Sum-rule bounds on the π polarizability of divinylborane

Divinylborane, C₄H₇B, is the planar all-trans zigzag CH₂–CH–BH–CH–CH₂, numbered 1 to 5 in that order. Its chain bonds lie in the yz plane at ±30° to +y, with the even atoms towards +z, and all its angles are 120°. Its bonds, and their symmetric copies, are C1–C2 = 1.35, C2–B3 = 1.55, C–H = 1.09 and B–H = 1.19 Å. Ĥ is the Coulomb Hamiltonian of 4 π electrons (32 more are frozen) in 5 orbitals: π₁² π₂² of Hartree–Fock (RHF) in cc-pVDZ, and the 3 virtual π combinations closest to the STO-3G space. Its rounded integrals define a finite-basis problem, not the continuum one. Energies are in Eh, with totals counted from E(RHF) = −180.202 Eh. The Fock levels are π₁ −0.396 (25% each on C2 and C4), π₂ −0.359, π₃ 0.155 (48% on B3), π₄ 0.296 (26% each on C2 and C4) and π₅ 0.423 (41% on B3). Percentages are uncertified weights of orbitals on atoms and, below, of vectors in excitations i → a of the RHF determinant (only the largest are listed).

ψ is the lowest of 28 ¹A₁ states (in C₂v). An excited state n, at ω above it, has strength s = |⟨n|Y|ψ⟩|², where Y sums the electrons' coordinates. Bound α_yy = 2Σs/ω, and likewise α_zz, in atomic units, from the sums m_k = Σsωᵏ, which are expectation values in ψ, and a sharp floor under ω. Bounds are rounded outwards. Widths are taken from the printed bounds; other table entries, intermediate steps and diagnostics use unrounded values.

Y takes ψ into 22 excited ¹B₂ states, as 80% π₂ → π₃ and 15% π₁ → π₄. The lowest (90% π₂ → π₃) has ω ≥ Δ = 0.333. Both ψ and Δ come from an untimed diagonalization, and are then verified. The sums are m₀ = 4.95782, m₁ = 1.81250, m₂ = 0.693743 and m₃ = 0.283327. Putting every ω at Δ gives Unsöld's α_yy ≤ 2m₀/Δ = 9.9156/0.333 ≈ 29.8. The mean is a₁ = m₁/m₀ = 0.36558, so by convexity α_yy ≥ 9.9156/0.36558 ≈ 27.12. With the variance b₁² = m₂/m₀ − a₁² ≈ 0.00628, the worst case is a 2×2 matrix with elements a₁, b₁ and a* that has one level at Δ. That needs a* = 0.333 + 0.00628/(0.36558 − 0.333) ≈ 0.526, so α_yy ≤ 9.9156/(0.36558 − 0.00628/0.5257) ≈ 28.04. From m₃ the true element is a₂ ≈ 0.5889, and 9.9156/(0.36558 − 0.00628/0.5889) ≈ 27.937 is a lower bound again. In general the sums through m_2k fix k Lanczos steps, and α_yy = 2m₀/(a₁ − b₁²/(a₂ − b₂²/…)). As the derivatives of 1/ω alternate in sign, this is too low when cut off after a_k (Gauss), and too high when closed by the a* that puts a pole at Δ (Radau):
k | a_k | b_k | a* | α_yy ≥ | ≤ | width/middle
1 | 0.3656 | 0.07923 | 0.5257 | 27.12 | 28.04 | 3.3%
2 | 0.5889 | 0.1755 | 0.8204 | 27.937 | 27.995 | 0.21%
3 | 1.090 | 0.3506 | 0.7896 | 27.9798 | 27.9874 | 0.027%

The 3 steps take <0.1 ms. At k = 2, Gauss puts the rounded strengths 4.500 at 0.340 and 0.457 at 0.614, and Radau 4.163 at 0.333, 0.771 at 0.524 and 0.024 at 0.917. The uncertified spectrum's main lines are 4.16 at 0.334 (90% π₂ → π₃), 0.600 at 0.493 (72% π₁ → π₄) and 0.176 at 0.652 (36% π₁ π₂ → π₃²). Radau's pole at Δ gives 89% of its bound, and the real level 89% of α_yy. The upper side has 15% of the unrounded slack. The oscillator strengths sum to 2m₁ = 3.62, against 4 active electrons.

Z takes ψ into 27 excited ¹A₁ states, as 53% π₁ → π₅ and 40% π₂ → π₄. The lowest (58% π₁ → π₃) has ω ≥ Δ = 0.347. Here m₀ = 1.205, so α_zz ≤ 2.409/0.347 ≈ 6.95, and then:
k | a_k | b_k | a* | α_zz ≥ | ≤ | width/middle
1 | 0.5406 | 0.08151 | 0.3813 | 4.45 | 4.61 | 3.5%
2 | 0.6890 | 0.1801 | 0.4524 | 4.5369 | 4.5466 | 0.21%
3 | 1.025 | 0.3742 | 0.5913 | 4.5409 | 4.5422 | 0.029%

By each table's last row, the difference α_yy − α_zz lies in [23.4376, 23.4465], and its sign is settled at k = 1. At a frequency ν < 0.333, 2/ω becomes 1/(ω − ν) + 1/(ω + ν). At k = 3, the ν² coefficient of α_yy lies in [235.01, 235.75], and α_yy(ν) in:
ν | k = 1 | k = 2 | k = 3
0.1 | [29.3, 30.7] | [30.47, 30.59] | [30.553, 30.572]
0.2 | [38.7, 42.8] | [42.06, 42.61] | [42.42, 42.55]
0.3 | [83.0, 138.9] | [120, 138] | [130.0, 136.4]

Changing C1–C2 from 1.35 Å, with new orbitals:
C1–C2 | Δ | m₀ | a₁ | b₁ | α_yy at k = 1 | at k = 3
1.20 Å | 0.371 | 4.311 | 0.4237 | 0.0995 | [20.34, 21.24] | [21.2043, 21.2083]
1.50 Å | 0.301 | 5.543 | 0.3245 | 0.0697 | [34.1, 35.2] | [35.117, 35.129]
1.60 Å | 0.281 | 5.901 | 0.3033 | 0.0689 | [38.9, 40.2] | [40.074, 40.088]

So α_yy rises at each step from 1.20 Å to 1.60 Å.